A particle in a floor plan of 13 rectangles

· · A · · · ·
· · B · C D E
· F G H I · ·
J K L M · · ·

The columns are 3, 1, 4, 3, 4, 2 and 1 wide, and the rows, from the top, 4, 2, 4 and 2 high. Bound the lowest eigenvalue λ of the continuum −∇² in the lettered region, with ψ = 0 on its walls. Where is the coarse lower bound's slack?

Bounds are rounded outwards (lower ones down, upper ones up). Gaps come from the printed bounds.

Enlarging the region lowers λ, so the enclosing 18×12 box gives λ ≥ π²(1/324 + 1/144) ≥ 0.09900. Rounding it into a disc of the same area 108 also lowers it (Faber–Krahn), so λ ≥ 2.4048²π/108 ≥ 0.1682. Along a wall-to-wall chord of length ℓ, the kinetic energy is at least π²/ℓ² per unit probability. Summed over the axis-parallel chords through a point, 1/ℓ² is 1/144 + 1/144 = 1/72 in G; 1/144 + 1/121 = 265/17424 in L; 1/144 + 1/36 = 5/144 in F, H and I; 1/121 + 1/36 = 157/4356 in K and M; 1/49 + 1/36 = 85/1764 in C; 1/144 + 1/16 = 5/72 in A and B; and no less in D, E and J. So λ ≥ π²/72 ≥ 0.1370.

The inscribed 8×6 rectangle FGHKLM gives λ ≤ 25π²/576 ≤ 0.4284. A better trial state mixes the normalized ground states of three rectangles, each extended by zero: u₁ on FGHKLM (8×6, level 0.4284), u₂ on ABGL (4×12, level 0.6854) and u₃ on FGHI (12×4, level 0.6854). Where they overlap, (∫uᵢuⱼ, ∫∇uᵢ·∇uⱼ) is (0.470, 0.105) for u₁u₂; (0.656, 0.225) for u₁u₃; (0.314, 0.0431) for u₂u₃. These are rounded to the safe side, and ψ = 10u₁ + 3u₂ + 2u₃ has ∫ψ² ≥ 171.208 and ∫|∇ψ|² ≤ 67.5674, so λ ≤ 0.3947.

Hersch's method gives each shared edge its own number p, and adds p∫ψ² over that edge to the energy on one side and −p∫ψ² on the other, which changes nothing in total. Each rectangle then separates into intervals with these Robin coefficients at their ends (∞ at walls), and λ is at least the lowest rectangle's level. The table gives each interval's two coefficients and its ground state, with rounded constants and coordinates measured within the rectangle, and adds up the exact levels, each rounded down.

rectangle | x ends: ground state | y ends: ground state | level ≥
A | (∞, ∞): sin(πx/4) | (−0.56, ∞): sinh(0.546(4−y)) | 0.616 − 0.299 = 0.317
B | (∞, ∞): sin(πx/4) | (−0.54, 0.56): sinh(0.537(2−y) + 1.9) | 0.616 − 0.289 = 0.327
C | (∞, 1.46): sin(0.677x) | (−0.59, ∞): sinh(0.374(2−y)) | 0.458 − 0.140 = 0.318
D | (−1.46, 1.63): sinh(1.46(2−x) + 1.4) | (∞, ∞): sin(πy/2) | −2.131 + 2.467 = 0.336
E | (−1.63, ∞): sinh(1.46(1−x)) | (∞, ∞): sin(πy/2) | −2.146 + 2.467 = 0.321
F | (∞, −0.97): sin(0.299x) | (0.22, ∞): sin(0.497(4−y)) | 0.089 + 0.246 = 0.335
G | (0.97, 0.16): sin(0.393x + 0.39) | (0.33, 0.54): cos(0.404y − 0.69) | 0.154 + 0.162 = 0.316
H | (−0.16, 0.29): sinh(0.0521(3−x) + 0.18) | (0.47, ∞): sin(0.566(4−y)) | −0.003 + 0.320 = 0.317
I | (−0.29, ∞): sinh(0.176(4−x)) | (∞, 0.59): sin(0.589y) | −0.031 + 0.347 = 0.316
J | (∞, −1.46): sinh(1.46x) | (∞, ∞): sin(πy/2) | −2.131 + 2.467 = 0.336
K | (1.46, −0.62): sinh(0.226x + 0.16) | (∞, −0.22): sin(0.613y) | −0.051 + 0.375 = 0.324
L | (0.62, −0.01): sin(0.278x + 0.42) | (∞, −0.33): sin(0.488y) | 0.077 + 0.238 = 0.315
M | (0.01, ∞): sin(0.530(3−x)) | (∞, −0.47): sin(0.211y) | 0.280 + 0.044 = 0.324

Hence λ ≥ 0.315, set by L. Subdividing tightens this. Each row below uses the optimal p on its grid for the lower bound, and Rayleigh–Ritz with piecewise biquadratic functions for the upper one. Graded parts grow as 1:3:5:… from both ends.

parts per side | numbers p | functions | lower | upper | gap/upper | time
1 | 14 | 29 | 0.318 | 0.355 | 10% | 5 ms
2 equal | 80 | 161 | 0.328 | 0.350 | 6.3% | 10 ms
4 equal | 368 | 737 | 0.337 | 0.348 | 3.2% | 30 ms
8 equal | 1568 | 3137 | 0.3421 | 0.3467 | 1.3% | 0.1 s
8 graded | 1568 | 3137 | 0.3441 | 0.3463 | 0.64% | 0.1 s
16 graded | 6464 | 12929 | 0.34556 | 0.34619 | 0.18% | 0.6 s

The certificate's 0.315 closes 82% of the gap between Faber–Krahn's 0.1682 and the upper bound 0.34619.

With undivided rectangles, the best p makes all 13 levels equal, and their Lagrange multipliers act as probabilities. On the best trial state the 13 inequalities have a total slack of 0.34619 − 0.318 ≈ 0.028. The shares, uncertified, are:

rectangle | multiplier | trial probability | slack
G | 49.9% | 55.5% | 44.4%
H | 26.6% | 23.9% | 26.9%
L | 7.3% | 8.9% | 1.8%
M | 4.3% | 3.9% | 2.8%
B | 4.4% | 3.5% | 4.9%
I | 5.2% | 2.7% | 13.3%
F | 0.8% | 0.9% | 2.3%
A | 0.5% | 0.4% | <0.1%
K | 0.2% | 0.2% | 2.0%
C | 0.7% | 0.1% | 1.3%
the other three together | 0.1% | <0.1% | 0.3%